Bounds on ground-state correlations in the infinite-U Hubbard model on a chain with triangles, pentagons and four sites per cell at n = 1/2

Spin-½ electrons move on an infinite one-dimensional lattice with sites A, B, C and D in each cell, and the operators c are projected so that no site is doubly occupied. Each cell's bonds, with the far end's cell offset in brackets, are of four types:
  α: A–B
  β: B–C, B–D, B–C(1), B–D(1)
  γ: C–D
  δ: A–A(1)
Coordination numbers are 3 for A, C and D, and 5 for B.

  H = −Σ_bonds t T_ij,

with T_ij = Σ_σ (c†_iσ c_jσ + h.c.) and n_i = n_i↑ + n_i↓. Here t = −1. There are n = 1/2 electrons per site, or 2 per cell, and e is the ground-state energy per site. What can be proved about ⟨S(C0)·S(D0)⟩ and ⟨T(B0,C0)⟩, with S_i the spin at i, and about other local means, in any ground state averaged over the translations and point symmetries of H? Sites are named by position, so B1 is site B of cell 1.

Bounds and proved ranges are rounded outwards (lower ends down, upper ends up), and a tiny safety margin can shift even round values. Percentages and ratios come from the printed numbers.

Averaging also over spin rotations changes none of the means bounded here. The state's expectation values (moments) have the given density, and obey four more kinds of constraint. Minimizing and maximizing a mean over all symmetric moments that do so is a semidefinite program, whose dual certifies the range.

Positivity: ⟨O†O⟩ ≥ 0 for every O on one bond, and for all linear combinations of the following. Operators are taken from windows: those of radius 0 to 2, counted in bonds, around the sites A0 B0 hold 2, 8 and 12 sites. The largest supplies c_i. That of radius 1 supplies S_i; n_i; c†_i c_j; c_i c_j; ñ_i c_j; S_i c_j; S_i S_j; ñ_i c_l. Here a pair i, j is a bond; l is two bonds from i; ñ_i = n_i − 2/3. Adjoints and all spin components are included. Positivity is also imposed for all O on the sites A0 B0 A1 C1 D1. These involve 709 moments and give e ≥ −0.8387.

Energy: a ground state lies below every trial state. Uncorrelated sites, filled at random, have energy 0. A Fermi sea with one fixed spin direction on each site (a net spin of 0.25 per site) gives e ≤ −0.7940. Matrix-product states of bond dimension 16 and 40 give e ≤ −0.7939 and −0.7940, the last with Sᶻ = 1 per cell. So the moments' energy is held below −0.7940.

Stationarity: ⟨[H, O]⟩ = 0 for every number-conserving O. A search among O of low degree gave four independent equations with no new moments, raising the bound to −0.8385. Examples follow. We write S_ij = ½ c†_i σ c_j + h.c. (σ being the Pauli matrices).
O = Σ_σ c†_iσ c_jσ − h.c., with i = C1, j = B1, gives after merging equivalent terms
  2⟨n(B1)⟩ − 2⟨n(C1)⟩ − ⟨T(A1,C1)⟩ + ⟨T(B1,C1)⟩ − ⟨T(C1,D1)⟩ − ⟨T(C1,C2)⟩ − ⟨T(C1,D2)⟩ + ⟨T(B0,B1)⟩ + 0.5⟨n(B1) T(A1,C1)⟩ − 2⟨S(B1)·S(A1,C1)⟩ + 0.5⟨n(B1) T(C1,D1)⟩ − 0.5⟨n(C1) T(B1,D1)⟩ − 2⟨S(B1)·S(C1,D1)⟩ + 2⟨S(C1)·S(B1,D1)⟩ + 0.5⟨n(B1) T(C1,C2)⟩ − 2⟨S(B1)·S(C1,C2)⟩ + 0.5⟨n(B1) T(C1,D2)⟩ − 2⟨S(B1)·S(C1,D2)⟩ − 0.5⟨n(C1) T(B0,B1)⟩ + 2⟨S(C1)·S(B0,B1)⟩ = 0.
Without stationarity, the moments found at the lowest and highest ⟨S(C0)·S(D0)⟩ make it 0.01 and −0.62.
O = Σ_σ c†_iσ c_jσ − h.c., with i = B0, j = A0, gives after merging equivalent terms
  2⟨n(A0)⟩ − 2⟨n(B0)⟩ + 4⟨T(A0,C0)⟩ − 2⟨T(B0,A1)⟩ − 2⟨n(B0) T(A0,C0)⟩ + 8⟨S(B0)·S(A0,C0)⟩ + ⟨n(A0) T(B0,A1)⟩ − 4⟨S(A0)·S(B0,A1)⟩ = 0.
From the best trial state's unrounded means these terms are about 0.67, −0.90, 0.53, −0.30, 0.08, −0.08, −0.07 and 0.07, which cancel to two decimals. Without stationarity, the moments found at the lowest and highest ⟨S(C0)·S(D0)⟩ make it −0.02 and −0.06.

Stability: the state is a ground state of H − μN for some chemical potential μ, so ⟨O†[H − μN, O]⟩ ≥ 0. This is imposed for linear combinations of one-site operators from the window of radius 1. Since μ is unknown, they have to conserve N. For Hermitian O it is the sum rule ⟨[O, [H, O]]⟩ ≥ 0:
  O = n(C0) gives −2⟨T(B0,C0)⟩ − ⟨T(C0,D0)⟩ ≥ 0.

The table has the proved ranges as constraints are added, and then as some are weakened again.
constraints | ⟨S(C0)·S(D0)⟩ | ⟨T(B0,C0)⟩ | seconds
single bonds and energy | −0.655 to 0.219 | −1.000 to −0.043 | 0.1
positivity and energy | −0.106 to 0.103 | −0.525 to −0.279 | 5
+ stationarity | −0.106 to 0.093 | −0.521 to −0.295 | 6
+ stability | −0.106 to 0.093 | −0.521 to −0.295 | 6
no energy ceiling | −0.584 to 0.196 | −0.582 to 0.001 | 5
no energy ceiling and no stability | −0.585 to 0.197 | −0.582 to 0.580 | 6
For ⟨S(C0)·S(D0)⟩, stationarity narrows the range by 4.8%. With no ceiling it is 3.9 times as wide. For ⟨T(B0,C0)⟩, stationarity narrows the range by 8.1%. With no ceiling it is 2.6 times as wide, and there stability cuts 50% of the range.

With all constraints, the proved ranges are these, beside uncertified values.
mean | bonds apart | proved range | best trial state | mean field
⟨n(B0)⟩ | 0 | 0.342 to 0.618 | 0.450 | 0.450
⟨n(C0)⟩ | 0 | 0.438 to 0.658 | 0.608 | 0.608
⟨n(A0)⟩ | 0 | 0.211 to 0.588 | 0.335 | 0.335
⟨T(B0,C0)⟩ | 1 | −0.521 to −0.295 | −0.347 | −0.347
⟨T(A0,B0)⟩ | 1 | −0.704 to −0.150 | −0.569 | −0.569
⟨T(A0,A1)⟩ | 1 | −0.691 to −0.268 | −0.436 | −0.436
⟨T(C0,D0)⟩ | 1 | −0.836 to −0.075 | −0.785 | −0.785
⟨T(C0,D1)⟩ | 2 | −0.466 to 0.751 | 0.106 | 0.106
⟨S(C0)·S(D0)⟩ | 1 | −0.106 to 0.093 | 0.054 | 0.054
⟨S(B0)·S(C0)⟩ | 1 | −0.053 to 0.076 | 0.061 | 0.061
⟨S(A0)·S(A1)⟩ | 1 | −0.154 to 0.066 | 0.016 | 0.016
⟨S(A0)·S(B0)⟩ | 1 | −0.138 to 0.062 | 0.017 | 0.017
⟨n(B0) n(C0)⟩ | 1 | 0.151 to 0.304 | 0.243 | 0.243
⟨n(C0) n(D0)⟩ | 1 | 0.108 to 0.371 | 0.215 | 0.215
⟨n(A0) n(B0)⟩ | 1 | 0.026 to 0.296 | 0.070 | 0.070
⟨n(A0) n(A1)⟩ | 1 | 0.001 to 0.277 | 0.065 | 0.065

The sign of the spin correlation is left open for ⟨S(C0)·S(D0)⟩, ⟨S(B0)·S(C0)⟩, ⟨S(A0)·S(A1)⟩ and ⟨S(A0)·S(B0)⟩. The ranges exclude none of the mean-field values. The energy itself is known to 5.6% of the 0.7940 gained over the uncorrelated sites: −0.8385 ≤ e ≤ −0.7940.